Two electrons in a double well, in one dimension

Two electrons (ħ = m = 1) move in the continuum on the whole line, in the potential v(x) = −4 exp(−(x + 1.25)²/0.5625) − 3 exp(−(x − 1.25)²/0.5625). They have the softened Coulomb repulsion w(r) = 0.5/√(r² + 0.25). E is the lowest singlet, and E′ the lowest triplet.

Bounds, including those on v, orbital energies and Onsager's cost, are rounded outwards (lower ones down, upper ones up). Gaps and the percentage recovered come from the printed numbers.

Cutting the line at ±6 with Neumann conditions can only lower E, and v ≥ −0.001 outside. With one or two electrons out there, their repulsion dropped and the rest bounded as below, the energy is at least −2.458 − 0.001 = −2.459 or −2 × 0.001 = −0.002. So a lower bound for |x| < 6 holds on the whole line, up to −2.459.

Inside the cuts, orbitals 1 to 7 have energies of at least −2.458, −1.703, −0.273, 0.029, 0.101, 0.319, 0.692. Dropping w gives E ≥ −2 × 2.458 = −4.916.

Onsager: w is positive definite, so the two electrons with countercharges 1.3 and 0.3 at −1.25 and 1.25 have energy ≥ 0, self-terms included. In place of their repulsion, v gains 1.3w(|x + 1.25|) + 0.3w(|x − 1.25|), at a cost of ½(2 + 1.3² + 0.3²)w(0) + 0.39w(2.5) ≤ 1.967. The new levels inside the cuts give E ≥ −2 × 1.377 − 1.967 = −4.721, recovering 28% of w's effect (about 0.698).

A preliminary trial state gives E ≤ −4.21. Bazley's inequality w ≥ P[P(w + c)⁻¹P]⁻¹P − c holds for any projection P and shift c > 0. If P keeps the orbital products with energy under the cutoff −4.21 + c, all others stay at or above −4.21, and a finite matrix gives the bound. For the orbitals (1,1) alone, ⟨w⟩ ≈ 0.722 would become 1/1.522 − 0.02 ≈ 0.637 at c = 0.02. The cutoff −4.19 keeps one singlet and gives −4.279. The best trial state's main configurations in the first eight orbitals have these uncertified weights.
orbitals | energy | in that matrix's lowest state | in the best trial state (hard-wall orbitals)
(1,1) | −2 × 2.458 = −4.916 | 1.0000 | 0.9471
(1,2) | −2.458 − 1.703 = −4.161 | left out | 0.0506
(1,4) | −2.458 + 0.029 = −2.429 | left out | 0.0004
(3,3) | −2 × 0.273 = −0.546 | left out | 0.0003
(1,7) | −2.458 + 0.692 = −1.766 | left out | 0.0003
(2,2) | −2 × 1.703 = −3.406 | left out | 0.0003
all others | – | under 0.0005 | 0.0010

Rayleigh–Ritz with walls at ±6 gives upper bounds, and gaps are relative to w's effect, 0.698.
c | cutoff | Neumann states | lower | upper | gap | time
0.02 | −4.19 | 1 | −4.279 | −4.193 | 12% | 20 ms
1.5 | −2.71 | 4 | −4.229 | −4.210 | 2.7% | 20 ms
3 | −1.21 | 13 | −4.2213 | −4.2134 | 1.1% | 20 ms
5 | 0.79 | 33 | −4.2190 | −4.2162 | 0.40% | 30 ms
10 | 5.79 | 97 | −4.21817 | −4.21771 | 0.066% | 30 ms
30 | 25.79 | 335 | −4.218023 | −4.218008 | 0.0021% | 0.10 s
So −4.218023 ≤ E ≤ −4.218008. The trial state has ⟨w⟩ ≈ 0.651 and largest natural occupations 1.995, 0.004, 0.001, under 0.001, with 1.86 and 0.14 electrons nearest to x = −1.25 and 1.25.

The same method encloses the other state.
state | bound without w (inside the cuts) | main orbitals and weight | lower | upper | minus E
lowest triplet | −4.161 | (1,2), over 99% | −3.9488822 | −3.9488748 | [0.2691258, 0.2691482]

Other repulsions give:
w | E | E′ − E
0.05/√(r² + 0.25) | [−4.84371, −4.84369] | [0.70432, 0.70435]
0.125/√(r² + 0.25) | [−4.73624, −4.73623] | [0.62888, 0.62891]
0.25/√(r² + 0.25) | [−4.55912, −4.55911] | [0.50488, 0.50491]
0.75/√(r² + 0.25) | [−3.93658, −3.93656] | [0.09190, 0.09193]